Quantum bond vibrations in biphenylene, C₁₂H₈

In a Su–Schrieffer–Heeger model without Coulomb terms, 12 π electrons in all, each of spin ½, move on 12 carbon atoms, bonded along 1–2–3–4–5–6–1, 4–12–7–8–9–10–11–12, 5–7. The one-electron matrix h has −t on each of the 14 bonds, and each t is the coordinate of its own untruncated oscillator, with the potential (t − 1)²/κ and the quantum ω. In units of an unstrained bond's hopping, κ = 0.5 and ω = 0.1. Enclose the ground energy E, counted from the free oscillators' zero-point energy.

Bounds are rounded outwards (lower ones down, upper ones up), and both terms of a bond's energy are rounded so as to lower it. The tables' gaps come from the printed numbers.

At t = 1, det(x + h) = (x³ + x² − 2x − 1)(x³ − x² − 2x + 1)(x³ + 3x² − 3)(x³ − 3x² + 3). The occupied Hückel levels are −2.532, −1.802, −1.347, −1.247, −0.879, −0.445, which before rounding give −16.505. A Lewis structure that doubles 1–6, 2–3, 4–12, 5–7, 8–9, 10–11, at t = 1.5, gives E ≤ −6·2.5 = −15.

At any geometry the electrons' energy is at least −tr|X|, with X = h − μ, and tr|X| ≤ tr(A + XA⁻¹X)/2 for every matrix A > 0. That is quadratic in the t's, so H lies above a set of softened harmonic oscillators. For μ = 0 and a diagonal A, each atom adds −A/2. A bond gains −ct², with c the mean of 1/A on its two atoms, and its ground energy is −c/(1 − κc) + (ω/2)(√(1 − κc) − 1).
A = 2, as in McClelland's bound, gives E ≥ −12·1 − 14(0.6667 + 0.0067) = −21.4276. Better, take A = 1.9 on the eight atoms with two bonds and 2.3 on the four atoms with three bonds:
six bonds of type 2–2: c = 10/19, 1 − κc = 14/19, energy −0.7143 − 0.0071
four bonds of type 2–3: c = 210/437, 1 − κc = 332/437, energy −0.6326 − 0.0065
four bonds of type 3–3: c = 10/23, 1 − κc = 18/23, energy −0.5556 − 0.0058
So E ≥ −(8·1.9 + 4·2.3)/2 − 6·0.7214 − 4·0.6391 − 4·0.5614 = −21.3304.

From above, relaxing the bonds to t = 1 + κp, with p the bond order, moves the levels to −3.20, −2.42, −1.73, −1.60, −1.18, −0.71, at an elastic cost of 2.598. From the unrounded levels, that determinant gives E ≤ −19.090, and mixing in states with one phonon and one electron–hole pair gives E ≤ −19.124 (30 ms). The unrounded levels' HOMO–LUMO gap goes from 0.890 to 1.422. The tables give upper minus lower bound relative to the upper bound's gain over Hückel, here 2.619. The choice A = |X|, with μ at the Fermi level, makes the inequality exact at one geometry. At the relaxed one its diagonal is 1.75, 1.75, 1.74, 1.93, 1.93, 1.74, 1.93, 1.74, 1.75, 1.75, 1.74, 1.93. The first two rows are worked above, and each later bound is a separate certificate with a full matrix A.
A | E ≥ | gap
a number | −21.4276 | 88%
by number of bonds | −21.3304 | 84%
|X| with every t ≈ 1.29 | −19.350 | 8.6%
|X| at the relaxed geometry | −19.228 | 4.0%
optimized (10 ms) | −19.227 | 3.9%

At the relaxed geometry the comparison potential touches the true one and is convex, so for classical nuclei that geometry is the global minimum (to 10⁻⁶ in energy). The optimized A leaves frequencies of 0.70, 0.76, 0.76, 0.76, 0.78, 0.80, 0.81, 0.81, 0.81, 0.84, 0.85, 0.86, 0.86, 0.90 times ω. Against the determinant it loses 0.137, 0.79% of that in the potential's minimum and 99.21% in zero-point energy, while the phonon admixture gains 0.034. Uncertified:
bonds | Hückel p | relaxed t | mean t in the lower bound
1–2, 9–10 | 0.69 | 1.35 | 1.35
1–6, 2–3, 8–9, 10–11 | 0.62 | 1.31 | 1.31
3–4, 5–6, 7–8, 11–12 | 0.68 | 1.35 | 1.34
4–5, 7–12 | 0.56 | 1.29 | 1.28
4–12, 5–7 | 0.26 | 1.11 | 1.12

one change | range of relaxed t | E ≥, relaxed A | E ≥, optimized A | E ≤ | gap
ω = 0.03 | as above | −19.132 | −19.132 | −19.100 | 1.2%
ω = 0.3 | as above | −19.502 | −19.492 | −19.185 | 11%
ω = 0.5 | as above | −19.776 | −19.751 | −19.237 | 19%
ω = 1 | as above | −20.462 | −20.368 | −19.341 | 36%
κ = 0.1 | 1.03 to 1.07 | −17.053 | −17.053 | −17.028 | 4.8%
κ = 0.2 | 1.05 to 1.14 | −17.599 | −17.598 | −17.552 | 4.4%
κ = 0.3 | 1.07 to 1.21 | −18.143 | −18.142 | −18.075 | 4.3%
κ = 1.2 | 1.22 to 1.86 | −23.008 | −23.005 | −22.807 | 3.1%
κ = 1.5 | 1.26 to 2.08 | −24.626 | −24.622 | −24.391 | 2.9%